Anticommuting sets for the transverse-field Ising model on a graph of seven sites and eight bonds

Each site has a spin ½ with Pauli matrices X, Y, Z, and a string is a product of these. Enclose the lowest eigenvalue E₀ of
  (a) H = −Z₁Z₂ − 2Z₁Z₃ − 2Z₁Z₄ − 2Z₂Z₅ − 4Z₃Z₆ − 4Z₄Z₆ − 2Z₅Z₇ − Z₆Z₇ − X₁ − X₂ − X₃ − X₄ − 2X₅ − 2X₆ − X₇
  (b) H = 2Z₁Z₂ + Z₁Z₃ + Z₁Z₄ + Z₂Z₅ + Z₃Z₆ + Z₄Z₆ + Z₅Z₇ + 2Z₆Z₇ − 2X₁ − 2X₂ − X₃ − X₄ − X₅ − 2X₆ − 2X₇

Bounds are rounded outwards (lower ones down, upper ones up). Percentages come from the rounded numbers as printed.

(a) Giving each term its own lowest eigenvalue, E₀ ≥ −27. These terms anticommute:
  Z₁Z₂ with X₁, X₂
  Z₁Z₃ with X₁, X₃
  Z₁Z₄ with X₁, X₄
  Z₂Z₅ with X₂, X₅
  Z₃Z₆ with X₃, X₆
  Z₄Z₆ with X₄, X₆
  Z₅Z₇ with X₅, X₇
  Z₆Z₇ with X₆, X₇
A sum Σ aP of mutually anticommuting strings squares to Σ a², so it is at least −√(Σ a²). Splitting the terms into such groups,
  −X₁ − 2Z₁Z₃ ≥ −√(1 + 4) = −√5
  −X₂ − Z₁Z₂ ≥ −√(1 + 1) = −√2
  −X₃ − 4Z₃Z₆ ≥ −√(1 + 16) = −√17
  −X₄ − 2Z₁Z₄ ≥ −√(1 + 4) = −√5
  −2X₅ − 2Z₂Z₅ ≥ −√(4 + 4) = −2√2
  −2X₆ − 4Z₄Z₆ ≥ −√(4 + 16) = −2√5
  −X₇ − 2Z₅Z₇ ≥ −√(1 + 4) = −√5
  −Z₆Z₇ ≥ −1
and E₀ ≥ −1 − 3√2 − 5√5 − √17 ≥ −20.5461.

Putting a = ⟨P⟩ gives Σ⟨P⟩² ≤ 1 on any such set. These inequalities can be added with weights, even where the sets overlap. The weighted sets
  2 × {Z₁Z₂, X₂}
  4 × {Z₁Z₃, X₁}
  1 × {Z₁Z₄, X₁}
  3 × {Z₁Z₄, X₄}
  1 × {Z₂Z₅, X₂}
  3 × {Z₂Z₅, X₅}
  4 × {Z₃Z₆, X₃}
  3 × {Z₃Z₆, X₆}
  1 × {Z₄Z₆, X₄}
  6 × {Z₄Z₆, X₆}
  3 × {Z₅Z₇, X₅}
  1 × {Z₅Z₇, X₇}
  2 × {Z₆Z₇, X₇}
add up to 2⟨Z₁Z₂⟩² + 4⟨Z₁Z₃⟩² + 4⟨Z₁Z₄⟩² + 4⟨Z₂Z₅⟩² + 7⟨Z₃Z₆⟩² + 7⟨Z₄Z₆⟩² + 4⟨Z₅Z₇⟩² + 2⟨Z₆Z₇⟩² + 5⟨X₁⟩² + 3⟨X₂⟩² + 4⟨X₃⟩² + 4⟨X₄⟩² + 6⟨X₅⟩² + 9⟨X₆⟩² + 3⟨X₇⟩² ≤ 34. By Cauchy–Schwarz, with each squared coupling divided by its coefficient in that sum,
  ⟨H⟩² ≤ 34·(1/2 + 4/4 + 4/4 + 4/4 + 16/7 + 16/7 + 4/4 + 1/2 + 1/5 + 1/3 + 1/4 + 1/4 + 4/6 + 4/9 + 1/3) = 129047/315,
so E₀ ≥ −20.2404.

For an upper bound, take these blocks side by side (unnormalized, with Z = 1 on ↑):
  7|↑↑⟩ + |↑↓⟩ + |↓↑⟩ on sites 1 and 3, with ⟨X₁⟩ = ⟨X₃⟩ = 14/51, ⟨Z₁⟩ = ⟨Z₃⟩ = 49/51, ⟨Z₁Z₃⟩ = 47/51
  5|↑⟩ + |↓⟩ on site 2, with ⟨X₂⟩ = 5/13, ⟨Z₂⟩ = 12/13
  7|↑↑⟩ + |↑↓⟩ + |↓↑⟩ on sites 4 and 6, with ⟨X₄⟩ = ⟨X₆⟩ = 14/51, ⟨Z₄⟩ = ⟨Z₆⟩ = 49/51, ⟨Z₄Z₆⟩ = 47/51
  7|↑↑⟩ + |↑↓⟩ + 2|↓↑⟩ + |↓↓⟩ on sites 5 and 7, with ⟨X₅⟩ = 6/11, ⟨Z₅⟩ = ⟨Z₅Z₇⟩ = 9/11, ⟨X₇⟩ = 18/55, ⟨Z₇⟩ = 51/55
A term's mean is the product of its parts' means in the blocks. This gives ⟨H⟩ = −(49/51)·(12/13) − 2·(47/51) − 2·(49/51)·(49/51) − 2·(12/13)·(9/11) − 4·(49/51)·(49/51) − 4·(47/51) − 2·(9/11) − (49/51)·(51/55) − 14/51 − 5/13 − 14/51 − 14/51 − 2·(6/11) − 2·(14/51) − 18/55 ≤ −19.1680.

Hence −20.2404 ≤ E₀ ≤ −19.1680, a gap of 5.6% of the trial energy's depth below the spectrum's mean (at 0). Numerically (uncertified) E₀ ≈ −19.3547, so the lower bound has 83% of the slack. In the numerical ground state the sets have Σ⟨P⟩² ≈ 0.95, 0.97, 0.97, 0.96, 0.81, 0.91, 0.95, 0.97, 0.95, 0.97, 0.91, 0.81, 0.94. Equality in the bound would need, among other things, ⟨X₆⟩ ≈ 0.37, ⟨X₃⟩ ≈ 0.42 and ⟨X₄⟩ ≈ 0.42, where that state has 0.23, 0.18 and 0.18.

(b) Term by term, E₀ ≥ −21. Grouping the terms,
  −2X₁ + 2Z₁Z₂ ≥ −√(4 + 4) = −2√2
  −2X₂ + Z₂Z₅ ≥ −√(4 + 1) = −√5
  −X₃ + Z₁Z₃ ≥ −√(1 + 1) = −√2
  −X₄ + Z₁Z₄ ≥ −√(1 + 1) = −√2
  −X₅ + Z₅Z₇ ≥ −√(1 + 1) = −√2
  −2X₆ + Z₃Z₆ ≥ −√(4 + 1) = −√5
  −2X₇ + 2Z₆Z₇ ≥ −√(4 + 4) = −2√2
  Z₄Z₆ ≥ −1
and E₀ ≥ −1 − 7√2 − 2√5 ≥ −15.3717.

The weighted sets
  2 × {Z₁Z₂, X₁}
  3 × {Z₁Z₂, X₂}
  2 × {Z₁Z₃, X₁}
  2 × {Z₁Z₄, X₄}
  1 × {Z₂Z₅, X₂}
  1 × {Z₂Z₅, X₅}
  2 × {Z₃Z₆, X₃}
  2 × {Z₄Z₆, X₆}
  1 × {Z₅Z₇, X₅}
  1 × {Z₅Z₇, X₇}
  2 × {Z₆Z₇, X₆}
  3 × {Z₆Z₇, X₇}
add up to 5⟨Z₁Z₂⟩² + 2⟨Z₁Z₃⟩² + 2⟨Z₁Z₄⟩² + 2⟨Z₂Z₅⟩² + 2⟨Z₃Z₆⟩² + 2⟨Z₄Z₆⟩² + 2⟨Z₅Z₇⟩² + 5⟨Z₆Z₇⟩² + 4⟨X₁⟩² + 4⟨X₂⟩² + 2⟨X₃⟩² + 2⟨X₄⟩² + 2⟨X₅⟩² + 4⟨X₆⟩² + 4⟨X₇⟩² ≤ 22. By Cauchy–Schwarz,
  ⟨H⟩² ≤ 22·(4/5 + 1/2 + 1/2 + 1/2 + 1/2 + 1/2 + 1/2 + 4/5 + 4/4 + 4/4 + 1/2 + 1/2 + 1/2 + 4/4 + 4/4) = 1111/5,
so E₀ ≥ −14.9064.

For an upper bound, take these blocks side by side:
  2|↑↑⟩ + |↑↓⟩ + 6|↓↑⟩ + 2|↓↓⟩ on sites 1 and 2, with ⟨X₁⟩ = ⟨X₂⟩ = 28/45, ⟨Z₁⟩ = −7/9, ⟨Z₂⟩ = 7/9, ⟨Z₁Z₂⟩ = −29/45
  3|↑⟩ + |↓⟩ on site 3, with ⟨X₃⟩ = 3/5, ⟨Z₃⟩ = 4/5
  3|↑⟩ + |↓⟩ on site 4, with ⟨X₄⟩ = 3/5, ⟨Z₄⟩ = 4/5
  |↑⟩ + 3|↓⟩ on site 5, with ⟨X₅⟩ = 3/5, ⟨Z₅⟩ = −4/5
  2|↑↑⟩ + |↑↓⟩ + 6|↓↑⟩ + 2|↓↓⟩ on sites 6 and 7, with ⟨X₆⟩ = ⟨X₇⟩ = 28/45, ⟨Z₆⟩ = −7/9, ⟨Z₇⟩ = 7/9, ⟨Z₆Z₇⟩ = −29/45
This gives ⟨H⟩ = 2·(−29/45) + (−7/9)·(4/5) + (−7/9)·(4/5) + (7/9)·(−4/5) + (4/5)·(−7/9) + (4/5)·(−7/9) + (−4/5)·(7/9) + 2·(−29/45) − 2·(28/45) − 2·(28/45) − 3/5 − 3/5 − 3/5 − 2·(28/45) − 2·(28/45) = −589/45 ≤ −13.0888.

Hence −14.9064 ≤ E₀ ≤ −13.0888, a gap of 14% of the trial energy's depth below the spectrum's mean (at 0). Numerically E₀ ≈ −13.4518, so the lower bound has 80% of the slack. In the ground state the sets have Σ⟨P⟩² ≈ 0.79, 0.89, 0.78, 0.82, 0.81, 0.80, 0.82, 0.78, 0.80, 0.81, 0.79, 0.89. Equality in the bound would need, among other things, ⟨Z₂Z₅⟩ ≈ −0.74, ⟨Z₅Z₇⟩ ≈ −0.74 and ⟨X₁⟩ ≈ 0.74, where that state has −0.54, −0.54 and 0.65.